When do the charges 3 and −5 bind the state (0,0,1)?

An electron in ℝ³ has H = −½Δ − 3/r_A + 5/r_B in atomic units, with A and B fixed R apart. In ξ = (r_A+r_B)/R and η = (r_B−r_A)/R, that state has axial angular momentum m = 1, no node in ξ and no node in η. We enclose the critical distance R* beyond which its energy E is negative.

Bounds are rounded outwards (lower ones down, upper ones up). Gaps and percentages come from the printed bounds, and the last table's shares are rounded down.

Far apart it is A's n = 2 parabolic state with n₁ = 0 and n₂ = 0, and E ≈ −9/8 + 5/R, whose first two terms cancel at R = 40/9. By scaling, a level once bound stays so as R grows. At zero energy, 2r_Ar_B·H splits into X = −∂(ξ²−1)∂ + 1/(ξ²−1) + 2Rξ and Y = −∂(1−η²)∂ + 1/(1−η²) − 8Rη. The state is bound exactly when X's lowest eigenvalue α and Y's lowest β have α + β < 0.
Put κ² = 4R and x = κ(ξ−1). Expand in Laguerre functions, f = √x e^(−x/2) Σ cₖLₖ⁽¹⁾(x), whose squared norms go as the binomials C(k+1,1). X is the diagonal κ(2k+2) + κ²/2 + ¼, plus D†D with D = x d/dx + ½, minus 0.5κ/(x+2κ). D†D is a sum of squares, Σ ¼C(k+1,1)[k·cₖ₋₁ − (k+2)cₖ₊₁]². The last term is −1/4 plus more squares, since f²x/(x+2κ) is the minimum of (f−d)² + xd²/(2κ) over a second series d with coefficients dₖ. On series Σ (2l+1)uₗPₗ⁽¹⁾(η) of associated Legendre functions, Y has the form Σ C(l+1,2)[(2l+1)(l²+l−8R)uₗ² + 8R(l+2)(uₗ−uₗ₊₁)²]. Dropping squares lowers every eigenvalue, setting coefficients to zero raises it, and the negative pivots of Gaussian elimination count a form's negative eigenvalues. Forms are shown rounded, but their pivots come from the exact ones.

Take κ = 3.9, so R = 3.8025, and drop the squares that reach k ≥ 3 or l ≥ 7. X − 15.5 leaves a tail ≥ 23.3 and
−0.095c₀² + 15.41c₁² + 46.52c₂² + 0.25(2c₁)² + 0.5(c₀ − 3c₂)² + 0.25(c₀ − d₀)² + 0.5(c₁ − d₁)² + 0.75(c₂ − d₂)² + 0.06410(d₀ − d₁)² + 0.1923(d₁ − d₂)²,
with the pivots 0.314 (d₀), 0.456 (c₀), 0.738 (d₁), 16.6 (c₁), 0.891 (d₂), 46.1 (c₂), so α ≥ 15.5. Y + 15.5 leaves a tail ≥ 41.0 and this matrix:
l | diagonal | to l+1 | pivot
1 | 52.5 | −91.26 | 52.5
2 | 322.5 | −365.0 | 164
3 | 1155 | −912.6 | 342
4 | 3195 | −1825 | 758
5 | 7508 | −3194 | 3115
6 | 10587 | – | 7311
With no negative pivot, β ≥ −15.5, so R* ≥ 3.8025.

Take κ = 4.1, so R = 4.2025, and zero the coefficients with k ≥ 3 or l ≥ 7. X − 17.5 leaves the form
−0.895c₀² + 14.61c₁² + 46.52c₂² + 0.25(2c₁)² + 0.5(c₀ − 3c₂)² + 0.75(2c₁)² + (3c₂)² + 0.25(c₀ − d₀)² + 0.5(c₁ − d₁)² + 0.75(c₂ − d₂)² + 0.06098(d₀ − d₁)² + 0.1829(d₁ − d₂)² + 0.3659d₂²,
with the pivots 0.311 (d₀), −0.346 (c₀), 0.739 (d₁), 18.8 (c₁), 1.25 (d₂), 66.8 (c₂), so α < 17.5. Y + 17.5 leaves this matrix:
l | diagonal | to l+1 | pivot
1 | 58.5 | −100.9 | 58.5
2 | 352.5 | −403.4 | 179
3 | 1239 | −1009 | 328
4 | 3375 | −2017 | 271
5 | 7838 | −3530 | −7191
6 | 16244 | – | 17976
With one negative pivot, β < −17.5, so R* < 4.2025.

With R tuned, longer cuts close in on R*:
Laguerre terms | Legendre terms | R* ≥ | R* < | gap/R* | time
2 | 2 | 1.7 | 11.5 | 245% | 6 ms
2 | 4 | 3.40 | 4.14 | 18% | 6 ms
3 | 6 | 3.9986 | 4.0077 | 0.23% | 7 ms
4 | 8 | 4.0045 | 4.0069 | 0.060% | 9 ms
6 | 8 | 4.006539 | 4.006595 | 0.0014% | 10 ms
9 | 10 | 4.00658784 | 4.00658792 | 2.0×10⁻⁶% | 20 ms
The estimate 40/9 was 11% too large.

Past 4.01, separation at E < 0 encloses the energy:
R | E | share of −9/8, at least | large-R series
4.4 | [−0.0783, −0.0782] | 6.9% | 0.0114
5.2 | [−0.215, −0.214] | 19% | −0.163
6.4 | [−0.370, −0.369] | 32% | −0.344
8 | [−0.512, −0.511] | 45% | −0.500
12 | [−0.712, −0.711] | 63% | −0.708
20 | [−0.876, −0.875] | 77% | −0.875